A strict-correlation bound on the ground state of two electrons hopping on 5 sites of a honeycomb lattice

A finite lattice model has two spin-polarized electrons, at most one per site. Along two unit vectors at 60°, the sites are A (2,0), B (1,1), C (1,2), D (2,2), E (0,3):

   A
  B
   C D
  E

The Coulomb pair energy 36/r is rounded to w = 36, 21, 18, 14 at squared distances r² = 1, 3, 4, 7. A uniform field, adding 2 per unit of the first coordinate, gives the rounded site energies v = A 4, B 2, C 2, D 4, E 0. With n_i counting the particles on site i, the Hamiltonian is Ĥ = T + Σ v_i n_i + W, where W is the total repulsion and T hops with amplitude −t = −2 along the bonds AB, BC, CD, CE. E₀ is its lowest eigenvalue.

Bounds are rounded outwards (lower ones down, upper ones up). Gaps come from the printed numbers.

The pair energies are
   B  C  D  E
A 36 21 18 14
B    36 21 21
C       36 36
D          21

Upper bounds. Without hopping, the best configuration (list of occupied sites) is AE, with repulsion 14 and site energy 4, so E₀ ≤ 18. A trial vector from diagonalizing 10 states gives E₀ ≤ 16.8516, with ⟨n⟩ = A 0.89, B 0.11, C 0.04, D 0.003, E 0.95 (rounding makes them total 1.99). Gaps are relative to the 1.1484 that hopping gains.

Lower bounds. For any potential u, Ĥ = (T + Σ (v_i + u_i) n_i) + (W − Σ u_i n_i). The first part describes free fermions, and is at least the sum of its lowest filled levels, which are rounded down here. The second is classical, and is at least its minimum over the 10 configurations.
1. Take u = 0. The filled levels sum to −1.9477 + 0.4472 = −1.5005. The classical minimum is 14, at AE. So E₀ ≥ 12.4995 (gap 379%).
2. Take u = −v, which leaves bare hopping. The filled levels sum to −3.6956 − 1.5308 = −5.2264. The classical minimum is 14 + 4 = 18, at AE. So E₀ ≥ 12.7736 (gap 355%).
3. Take the mean field of the trial occupations, Σ_{j≠i} w_ij ⟨n_j⟩, rounded and shifted: u = (2, 37, 41, 24, 0). The filled levels sum to −0.0934 + 5.8788 = 5.7854. The classical minimum is 36 − 78 = −42, at BC. So E₀ ≥ −36.2146 (gap 4621%).
4. Maximize over u, which is Kohn–Sham theory with the strictly correlated functional, and round: u = (0, 7, 11, 4, 4). The filled levels sum to 3.1764 + 3.5788 = 6.7552. The classical minimum is 21 − 11 = 10, at AC (tied with AE, BD and BE). So E₀ ≥ 16.7552 (gap 8.4%).

Before u is rounded, mixtures of the free ground states and of the classical minima share one density, A 0.87, B 0.13, C 0.06, D 0.01, E 0.93 (uncertified). The determinant of the filled levels is itself a trial state, with energy at most 17.0. The gap of 0.0964 has two sources: the trial vector lies 0.0530 above step 4's sum of levels and 0.0434 above its classical minimum. Six of the vector's likeliest configurations are
configuration | repulsion W | Σu | W − Σu above its minimum | probability
AE | 14 | 4 | 0 | 0.847
BE | 21 | 11 | 0 | 0.106
AC | 21 | 11 | 0 | 0.041
AD | 18 | 4 | 4 | 0.0024
BC | 36 | 18 | 8 | 0.0022
CE | 36 | 15 | 11 | 0.0010

Changing the hopping, with u optimized anew and each gap relative to that hopping's gain:
t | E₀ ≥, with u = 0 | E₀ ≥, best u | E₀ ≤ | gap
1 | 14.5 | 17.6883 | 17.6962 | 2.6%
2 | 12.4 | 16.7552 | 16.8516 | 8.4%
8 | −2.3 | 4.02 | 5.72 | 14%
20 | −33.4 | −26.67 | −24.08 | 6.2%
80 | −190.1 | −183.15 | −180.08 | 1.5%